Building a superpotential for a potential that changes its power in two dimensions, one function at a time

In the continuum in two dimensions, H = −∇² + V(r) (ħ = 1, mass ½), with V(r) = 30r²/√(1 + r²). Bound the lowest level E with m = 0 and with |m| = 1 by factorizing H. Errors are relative to the kinetic energy.

Bounds are rounded outwards (lower ones down, upper ones up). Errors come from the printed numbers, unless stated otherwise.

For m = 0 and any φ(r), let A = d/dr − 1/(2r) + φ. On reduced radial functions H = A†A + L, where L = V + φ′ + φ/r − φ², so E ≥ inf L (Barta), as A†A ≥ 0. If the solution of Au = 0 has a finite norm and energy, it gives the upper bound ⟨L⟩. Maximizing inf L is a convex problem. Of 32 candidate terms, each step adds the one that does best and can be rounded and proved in interval arithmetic, with near ties going to the shorter formula. A few of the others, picked by rank, are compared with it, using unrounded and uncertified optima. The tables give each step's bounds, L at a few radii, and the time to round and prove the lower bound. Errors are measured from the middle of the node count's interval.

1. Alone, r/√(1 + r²) leaves an error of 9.9%. Using r/(1 + r²) instead would make it 2.7 times as large, and using r e^(−r²) instead would make it 3.3 times as large. With φ = 5r/√(1 + r²), L = 10/√(1 + r²) + 30r²/√(1 + r²) − 25r²/(1 + r²) − 5r²/(1 + r²)^(3/2) ≥ 9.65, tightest at r ≈ 0.39. Here u = √r exp(−5√(1 + r²)).
2. Adding r/(1 + r²) removes 91% of the error. That gain would be 99.9% as large with r e^(−r²), under 1% with e^(−r) and under 1% with a constant. With φ = 8.1r/√(1 + r²) − 3.064r/(1 + r²), L = 16.2/√(1 + r²) + 30r²/√(1 + r²) − 6.128/(1 + r²) − 65.61r²/(1 + r²) + 41.5368r²/(1 + r²)^(3/2) − 3.260096r²/(1 + r²)² ≥ 10.072, tightest at r ≈ 0 and 0.60. Here u = √r (1 + r²)^(1.532) exp(−8.1√(1 + r²)).
3. Adding r e^(−r²) removes 90% of the error. That gain would be 73% as large with r/√(0.25 + r²), 22% with a constant and under 1% with 1/r. With φ = 7.86r/√(1 + r²) − 1.66r/(1 + r²) − 1.1425r e^(−r²), L = 15.72/√(1 + r²) + 30r²/√(1 + r²) − 3.32/(1 + r²) − 61.7796r²/(1 + r²) + 18.2352r²/(1 + r²)^(3/2) + 0.5644r²/(1 + r²)² − 2.285e^(−r²) + 2.285r²e^(−r²) + 17.9601r²e^(−r²)/√(1 + r²) − 3.7931r²e^(−r²)/(1 + r²) − 1.30530625r²e^(−2r²) ≥ 10.1112, tightest at r ≈ 0.32 and 0.76.
4. Adding r e^(−4r²) removes 56% of the error. That gain would be 48% as large with r/√(0.25 + r²). With φ = 6.5r/√(1 + r²) + 1.31r/(1 + r²) − 2.5188r e^(−r²) − 0.2343r e^(−4r²), φ′ = 6.5/(1 + r²)^(3/2) − 1.31(1 + r)(r − 1)/(1 + r²)² + 2.5188(2r² − 1)e^(−r²) + 0.2343(8r² − 1)e^(−4r²) and L ≥ 10.1136, tightest at r ≈ 0 and 0.44.

A validated node count gives 10.1154570 < E < 10.1154571, with a kinetic energy near 4.70.
step | lower | error | upper | error | L(0.03) | L(0.18) | L(0.38) | L(0.64) | L(1) | time
1 | 9.65 | 9.9% | 10.191 | 1.6% | 10.00 | 9.86 | 9.65 | 10.28 | 14.02 | 10 ms
2 | 10.072 | 0.92% | 10.1167 | 0.026% | 10.073 | 10.089 | 10.099 | 10.076 | 10.670 | 20 ms
3 | 10.1112 | 0.091% | 10.115518 | 0.0013% | 10.1149 | 10.1128 | 10.1116 | 10.1132 | 10.1649 | 50 ms
4 | 10.1136 | 0.040% | 10.115488 | 0.00066% | 10.1138 | 10.1140 | 10.1138 | 10.1152 | 10.1234 | 90 ms

Refitting without one term multiplies the final unrounded error by 11 (r/√(1 + r²)), 1.4 (r/(1 + r²)), 3.8 (r e^(−r²)) and 2.4 (r e^(−4r²)). At step 3 the dual optimum (uncertified), the lowest-energy distribution that these terms can't rule out, puts probabilities 0.75 and 0.25 at r ≈ 0.303 and 0.759. Its ⟨r⟩ ≈ 0.417 and ⟨V⟩ ≈ 5.42 compare with the true 0.407 and 5.41.

For |m| = 1, L = V + φ′ + 3φ/r − φ².

1. Alone, r/(4 + r²) leaves an error of 3.3%. Using r e^(−0.25r²) instead would make it 1.3 times as large, and using r/√(4 + r²) instead would make it 2.0 times as large. With φ = 19.56r/(4 + r²), L = 30r²/√(1 + r²) + 78.24/(4 + r²) − 421.7136r²/(4 + r²)² ≥ 19.2, tightest at r ≈ 0.65. Here u = r^(3/2) (4 + r²)^(−9.78).
2. Adding r/√(4 + r²) removes 70% of the error. That gain would be 80% as large with r e^(−r²). With φ = 9r/(4 + r²) + 5.203r/√(4 + r²), L = 30r²/√(1 + r²) + 20.812/√(4 + r²) + 36/(4 + r²) − 27.071209r²/(4 + r²) − 98.857r²/(4 + r²)^(3/2) − 99r²/(4 + r²)² ≥ 19.404, tightest at r ≈ 0 and 0.82. Here u = r^(3/2) (4 + r²)^(−9/2) exp(−5.203√(4 + r²)).
3. Adding r/√(1 + r²) removes 96% of the error. That gain would be 98% as large with r/(1 + r²). With φ = −7r/(4 + r²) + 9.64r/√(4 + r²) + 1.8051r/√(1 + r²), φ′ = 7(2 + r)(r − 2)/(4 + r²)² + 38.56/(4 + r²)^(3/2) + 1.8051/(1 + r²)^(3/2) and L ≥ 19.4873, tightest at r ≈ 0.46 and 0.98.

A validated node count gives 19.4904334 < E < 19.4904335, with a kinetic energy near 8.76.
step | lower | error | upper | error | L(0.2) | L(0.39) | L(0.61) | L(0.88) | L(1) | time
1 | 19.2 | 3.3% | 19.522 | 0.36% | 19.51 | 19.37 | 19.22 | 19.50 | 19.99 | 10 ms
2 | 19.404 | 0.99% | 19.4924 | 0.022% | 19.444 | 19.493 | 19.462 | 19.413 | 19.504 | 30 ms
3 | 19.4873 | 0.036% | 19.490444 | 0.00012% | 19.4948 | 19.4880 | 19.4889 | 19.4885 | 19.4875 | 50 ms

At step 3 the dual optimum (uncertified), the lowest-energy distribution that these terms can't rule out, puts probabilities 0.69 and 0.31 at r ≈ 0.49 and 0.97. Its ⟨r⟩ ≈ 0.639 and ⟨V⟩ ≈ 10.7 compare with the true 0.633 and 10.7.

These factorizations alone put the excitation energy between 9.3718 and 9.3769.